A particle on a graph of six sites and seven bonds with two leads

A particle hops with amplitude −1 along the bonds 1–2, 1–3, 2–3, 3–4, 3–5, 3–6, 5–6, and along semi-infinite chains: one at site 4 and one at site 6. The graph's sites have energies ε, and the chains' sites 0. Is the bottom of the spectrum, E₀, a bound state below the band edge −2?
  (a) ε = (0, 0, 0, 0, 0, 0)
  (b) ε = (0, 1, 1, 1, 2, 0)
  (c) ε = (1, 1, 1, 1, 0, 2)
  (d) ε = (0, −1, 0, −1, 0, 1)

Bounds are rounded outwards (lower ones down, upper ones up). Percentages come from the rounded numbers as printed.

(a) No hopping is positive, so for any positive ψ, H minus the ratios Hψ/ψ is a sum of squares. The least ratio is therefore a lower bound, even if ψ is not normalizable. Let ψ change by a factor x with each step out along a chain, where the ratio is then −x − 1/x. With x = 3/7 and ψ = (15, 15, 27, 12, 16, 18), Hψ on the graph is
  −15 − 27 = −42, −15 − 27 = −42, −15 − 15 − 12 − 16 − 18 = −76, −27 − 36/7 = −225/7, −27 − 18 = −45, −27 − 16 − 54/7 = −355/7
The least ratio is −355/126 there and −58/21 outside, so E₀ ≥ −355/126 ≥ −2.8175.

For an upper bound, take x = 2/5 and ψ = (5, 5, 9, 4, 5, 6). A chain at site i has the amplitudes ψᵢx, ψᵢx², …, which add ψᵢ²x²/(1 − x²) to the squared norm and −2ψᵢ²x/(1 − x²) to the energy. Over the chains Σψᵢ² = 52, so ⟨H⟩ = [−2(25 + 45 + 45 + 36 + 45 + 54 + 30) − 52·(20/21)]/[208 + 52·(4/21)] = −400/143 ≤ −2.7972. As that is below −2, the particle binds.

Hence −2.8175 ≤ E₀ ≤ −2.7972, a gap of 2.5% of the trial state's binding energy (2.7972 − 2 = 0.7972). Numerically (uncertified) E₀ ≈ −2.7997, so the lower bound has 88% of the slack.

(b) With x = 2/3 and ψ = (18, 14, 25, 10, 12, 25), Hψ is
  −14 − 25 = −39, 14 − 18 − 25 = −29, 25 − 18 − 14 − 10 − 12 − 25 = −54, 10 − 25 − 20/3 = −65/3, 24 − 25 − 25 = −26, −25 − 12 − 50/3 = −161/3
The least ratio is −13/6 there and −13/6 outside, so E₀ ≥ −13/6 ≥ −2.1667.

For an upper bound, take x = 2/3 and ψ = (5, 4, 7, 3, 3, 7). Over the chains Σψᵢ² = 58, so ⟨H⟩ = [−2(20 + 35 + 28 + 21 + 21 + 49 + 21) + 16 + 49 + 9 + 18 − 58·(12/5)]/[157 + 58·(4/5)] = −2186/1017 ≤ −2.1494. As that is below −2, the particle binds.

Hence −2.1667 ≤ E₀ ≤ −2.1494, a gap of 12% of the trial state's binding energy (2.1494 − 2 = 0.1494). Numerically E₀ ≈ −2.1533, so the lower bound has 77% of the slack.

(c) With x = 1 and ψ = (3, 3, 6, 3, 5, 4), Hψ is
  3 − 3 − 6 = −6, 3 − 3 − 6 = −6, 6 − 3 − 3 − 3 − 5 − 4 = −12, 3 − 6 − 3 = −6, −6 − 4 = −10, 8 − 6 − 5 − 4 = −7
The least ratio is −2 there and −2 outside, so E₀ ≥ −2. So nothing binds below the band. Long waves on a chain approach −2, so E₀ = −2.

(d) With x = 2/5 and ψ = (10, 13, 16, 10, 8, 7), Hψ is
  −13 − 16 = −29, −13 − 10 − 16 = −39, −10 − 13 − 10 − 8 − 7 = −48, −10 − 16 − 4 = −30, −16 − 7 = −23, 7 − 16 − 8 − 14/5 = −99/5
The least ratio is −3 there and −29/10 outside, so E₀ ≥ −3.

For an upper bound, take x = 2/5 and ψ = (5, 7, 8, 5, 4, 3). Over the chains Σψᵢ² = 34, so ⟨H⟩ = [−2(35 + 40 + 56 + 40 + 32 + 24 + 12) − 49 − 25 + 9 − 34·(20/21)]/[188 + 34·(4/21)] ≤ −2.9586. As that is below −2, the particle binds.

Hence −3 ≤ E₀ ≤ −2.9586, a gap of 4.3% of the trial state's binding energy (2.9586 − 2 = 0.9586). Numerically E₀ ≈ −2.9631, so the lower bound has 89% of the slack.